Three spinless fermions in a tilted lattice of three wells, in one dimension

Three spinless fermions (ħ = m = 1) move in the continuum between hard walls at x = ±6, in the potential v(x) = −cos(πx/2) + 0.5x. They have the softened dipolar repulsion w(r) = 0.5/(r² + 1)^(3/2). E is the lowest level, and E′ the second level.

Bounds, including those on one-particle levels and Onsager's cost, are rounded outwards (lower ones down, upper ones up). Tabulated gaps come from the printed numbers.

The lowest one-particle levels are:
orbital | free wavenumber | energy to first order in v | certified at least
1 | (1/12)π | 0.034 + 0 | −2.338
2 | (1/6)π | 0.137 + 0 | −0.924
3 | (1/4)π | 0.308 − 0.500 | −0.393
4 | (1/3)π | 0.548 + 0 | 0.338
5 | (5/12)π | 0.857 + 0 | 0.981
Dropping w gives E ≥ −2.338 − 0.924 − 0.393 = −3.655.

Onsager: w is positive definite, so the three particles with countercharges 0.9, 0.8 and 0.7 at −4.75, −3.5 and −0.25 have energy ≥ 0, self-terms included. In place of their repulsion, v gains 0.9w(|x + 4.75|) + 0.8w(|x + 3.5|) + 0.7w(|x + 0.25|), at a cost of ½(3 + 0.9² + 0.8² + 0.7²)w(0) + 0.72w(1.25) + 0.56w(3.25) + 0.63w(4.5) ≤ 1.334. The new levels give E ≥ −1.830 − 0.519 − 0.123 − 1.334 = −3.806, worse than dropping w.

A preliminary trial state gives E ≤ −3.47. Bazley's inequality w ≥ P[P(w + c)⁻¹P]⁻¹P − c holds for any projection P and shift c > 0. If P keeps the orbital products with energy under the cutoff −3.47 + 3c, all others stay at or above −3.47, and a finite matrix gives the bound. Projected singly, the pairs in the orbitals (1,2,3), even or odd under exchange, would trade means for harmonic means:
pair | number | ⟨w⟩ | 1/⟨1/(w + 0.15)⟩ − 0.15
(1,2) odd | 1 | 0.223 − 0.082 ≈ 0.141 | 0.112
(1,3) odd | 1 | 0.018 − 0.002 ≈ 0.016 | 0.013
(2,3) odd | 1 | 0.029 − 0.008 ≈ 0.021 | 0.017
First order is about −3.655 + 0.141 + 0.016 + 0.021 ≈ −3.477. The cutoff −3.02 keeps one state and gives −3.510. The best trial state's main configurations in the first eight orbitals have these uncertified weights.
orbitals | energy | in that matrix's lowest state | in the best trial state
(1,2,3) | −2.338 − 0.924 − 0.393 = −3.655 | 1.0000 | 0.9975
(1,2,4) | −2.338 − 0.924 + 0.338 = −2.924 | left out | 0.0018
(2,3,4) | −0.924 − 0.393 + 0.338 = −0.979 | left out | 0.0003
all others | – | under 0.0005 | 0.0004

Rayleigh–Ritz gives upper bounds, and gaps are relative to w's effect, 0.176.
c | cutoff | states | lower | upper | gap | time
0.15 | −3.02 | 1 | −3.510 | −3.475 | 20% | 20 ms
0.5 | −1.97 | 4 | −3.491 | −3.476 | 8.5% | 20 ms
1 | −0.47 | 12 | −3.4833 | −3.4777 | 3.2% | 30 ms
1.5 | 1.03 | 29 | −3.4807 | −3.4786 | 1.2% | 30 ms
3 | 5.53 | 135 | −3.47932 | −3.47898 | 0.19% | 40 ms
5 | 11.53 | 414 | −3.479110 | −3.479056 | 0.031% | 90 ms
10 | 26.53 | 1546 | −3.4790738 | −3.4790693 | 0.0026% | 1.2 s
So −3.4790738 ≤ E ≤ −3.4790693. Even without w, the enclosures of the orbital energies would leave a gap of 2.4×10⁻⁶. The trial state has ⟨Σw⟩ ≈ 0.170 and largest natural occupations 1.000, 1.000, 1.000, under 0.001.

The same method encloses the other states.
state | bound without w | main orbitals and weight | lower | upper | minus E
second level | −2.924 | (1,2,4), 97% | −2.618440 | −2.618414 | [0.8606293, 0.8606598]
third level | −2.393 | (1,3,4), 99% | −2.222844 | −2.222831 | [1.2562253, 1.2562428]

Other repulsions give:
w | E | E′ − E
0.05/(r² + 1)^(3/2) | [−3.63551, −3.63550] | [0.74565, 0.74567]
0.125/(r² + 1)^(3/2) | [−3.60900, −3.60899] | [0.76638, 0.76641]
0.25/(r² + 1)^(3/2) | [−3.56523, −3.56520] | [0.79955, 0.79962]
0.75/(r² + 1)^(3/2) | [−3.39477, −3.39466] | [0.91414, 0.91444]